Confining the equilibrium size of ¹Σ⁺ in two electrons on charges 1, 3/2 and 1/2 (line)

Two electrons move in the continuum around fixed point charges: X(1), X(2) and X(3) lie on a line in that order, with spacing R. In atomic units Ĥ = h₁ + h₂ + 1/r₁₂ + C/R, with h = −∇²/2 − 1/r_X(1) − (3/2)/r_X(2) − (1/2)/r_X(3). Here C/R is the centres' exact repulsion, so C is (3/4)/1 + (3/2)/1 + (1/2)/2 = 2.5. The point group is C∞v, of whose rotations about the z axis only multiples of 45° are used to sort the states. E(R) is the lowest level in ¹Σ⁺ (totally symmetric). Where is its minimum, with the shape held fixed?

Bounds are rounded outwards (lower ones down, upper ones up), and each chord's constant term comes from its rounded slope. Gaps and percentages come from the printed numbers, and the gaps are rounded up.

At each size, h is replaced by certified lower bounds on its levels, and 1/r₁₂ by the smaller (Q r₁₂ Q)⁻¹ on a set Q of orbital pairs. That is Bazley's lower bound on E, and it also gives a ρ below the next level. A normalized ψ of K correlated Gaussians gives the upper bound λ, with residual r = (Ĥ − λ)ψ. For a shift c that makes Ĥ + c positive, (Ĥ − E)(Ĥ − ρ)/(Ĥ + c) ≥ 0. This weighted form of Temple's inequality puts E within the gap μ(ρ + c)/(ρ − λ) of λ, for a certified μ ≥ ⟨r|(Ĥ + c)⁻¹|r⟩, rounded up far enough to cover the rounding of λ. An uncertified scan with a small basis locates the well and guides the choice of sizes. At R = 1.63, where ρ = −1.156 and c = 6.067:

K | λ | weighted gap
8 | −1.757 | 0.0295·4.911/0.601 ≤ 0.242
16 | −1.7692 | 0.00742·4.911/0.6132 ≤ 0.0595
32 | −1.7721 | 0.00147·4.911/0.6161 ≤ 0.0118
64 | −1.77267 | 0.000173·4.911/0.61667 ≤ 0.00138
128 | −1.772737 | 1.43×10⁻⁵·4.911/0.616737 ≤ 0.000114
256 | −1.7727423 | 1.30×10⁻⁶·4.911/0.6167423 ≤ 0.0000104

The well's lowest upper bound is U = −1.7727423, at R = 1.63. Other sizes, each with its own c, can do with fewer Gaussians where they lie well above that:

R | Bazley | ρ | K | λ | weighted gap | best lower bound L | seconds
0.75 | −1.3446 | −0.098 | 16 | −1.2974 | 0.00715·6.369/1.1994 ≤ 0.0380 | −1.3354 | 4.7
1.25 | −1.7694 | −0.926 | 64 | −1.73529 | 0.000169·5.274/0.80929 ≤ 0.00111 | −1.73640 | 7.8
1.47 | −1.8004 | −1.077 | 128 | −1.7679072 | 1.36×10⁻⁵·5.023/0.6909072 ≤ 0.0000989 | −1.7680061 | 12
1.565 | −1.8047 | −1.126 | 256 | −1.7720798 | 1.64×10⁻⁶·4.877/0.6460798 ≤ 0.0000124 | −1.7720922 | 34
1.602 | −1.8050 | −1.143 | 256 | −1.7726436 | 1.47×10⁻⁶·4.897/0.6296436 ≤ 0.0000115 | −1.7726551 | 37
1.615 | −1.8049 | −1.149 | 256 | −1.7727226 | 1.50×10⁻⁶·4.904/0.6237226 ≤ 0.0000118 | −1.7727344 | 31
1.63 | −1.8051 | −1.156 | 256 | −1.7727423 | 1.30×10⁻⁶·4.911/0.6167423 ≤ 0.0000104 | −1.7727527 | 31
1.638 | −1.8049 | −1.158 | 256 | −1.7727227 | 1.44×10⁻⁶·4.916/0.6147227 ≤ 0.0000116 | −1.7727343 | 26
1.65 | −1.8047 | −1.163 | 256 | −1.7726557 | 1.49×10⁻⁶·4.922/0.6096557 ≤ 0.0000121 | −1.7726678 | 27
1.685 | −1.8045 | −1.178 | 256 | −1.7722180 | 1.77×10⁻⁶·4.939/0.5942180 ≤ 0.0000148 | −1.7722328 | 31
1.77 | −1.8013 | −1.209 | 128 | −1.769858 | 1.46×10⁻⁵·4.779/0.560858 ≤ 0.000125 | −1.769983 | 11
2 | −1.7923 | −1.285 | 64 | −1.75725 | 0.000178·4.865/0.47225 ≤ 0.00184 | −1.75909 | 5.9
2.6 | −1.7436 | −1.409 | 64 | −1.71079 | 0.000163·4.83/0.30179 ≤ 0.00261 | −1.71340 | 8.3
4 | −1.6551 | −1.533 | 64 | −1.62582 | 0.000128·4.842/0.09282 ≤ 0.00668 | −1.63250 | 8.0
7 | −1.5942 | −1.585 | 8 | −1.5844 | no bound | −1.5942 | 4.0

Scaling lengths by R turns R²Ĥ into a kinetic energy plus R times a fixed potential, so R²E is concave and lies above its chords. Between sizes a and b, R²(E − U) is therefore at least its own chord less |U|(R − a)(b − R). Give each size with L > U the reach w = R√((L − U)/|U|), rounded down. By Cauchy–Schwarz, E stays above U between two sizes whose reaches add up to more than the step between them:

R | L − U | w | w + next w, against the step
0.75 | 0.4373423 | 0.372 | 0.55 > 0.5
1.25 | 0.0363423 | 0.178 | 0.2539 > 0.22
1.47 | 0.0047362 | 0.0759 | 0.1058 > 0.095
1.565 | 0.0006501 | 0.0299 | 0.0411 > 0.037
1.602 | 0.0000872 | 0.0112 | 0.0146 > 0.013
1.615 | 0.0000079 | 0.0034 | —
1.63 | −0.0000104 | no reach | —
1.638 | 0.0000080 | 0.00347 | 0.01407 > 0.012
1.65 | 0.0000745 | 0.0106 | 0.0391 > 0.035
1.685 | 0.0005095 | 0.0285 | 0.0983 > 0.085
1.77 | 0.0027593 | 0.0698 | 0.2448 > 0.23
2 | 0.0136523 | 0.175 | 0.65 > 0.6
2.6 | 0.0593423 | 0.475 | 1.595 > 1.4
4 | 0.1402423 | 1.12 | 3.34 > 3
7 | 0.1785423 | 2.22 | —

For small R, uniting the centres and dropping the electrons' repulsion (1s², charge 3) gives E ≥ −9 + 2.5/R, which is at least −0.67 up to R = 0.3. Its reach there is 0.236, and 0.608 > 0.45 joins it to R = 0.75. Over R ≤ 7, then, E is lowest between R = 1.615 and 1.638 (±0.71%), which proves a local minimum. The chords there, rounded down to R²E ≥ 4.6718696 − 5.7557646R and 4.7230847 − 5.7871849R, keep E above −1.772783 and −1.772757, so that minimum is in [−1.772783, −1.7727423]. Reaching R = 7 from there costs at least 0.1785423. The minimum is between 0.1477423 and 0.147783 below separated centres with one 1s electron on a charge 3/2 and one 1s electron on a charge 1 (−9/8 − 1/2 = −1.625), a depth known to ±0.014%. Other ways of breaking up, or of changing shape, may lie lower. Bazley's bounds alone first exceed U at R = 1.25 and 2.6, going outwards.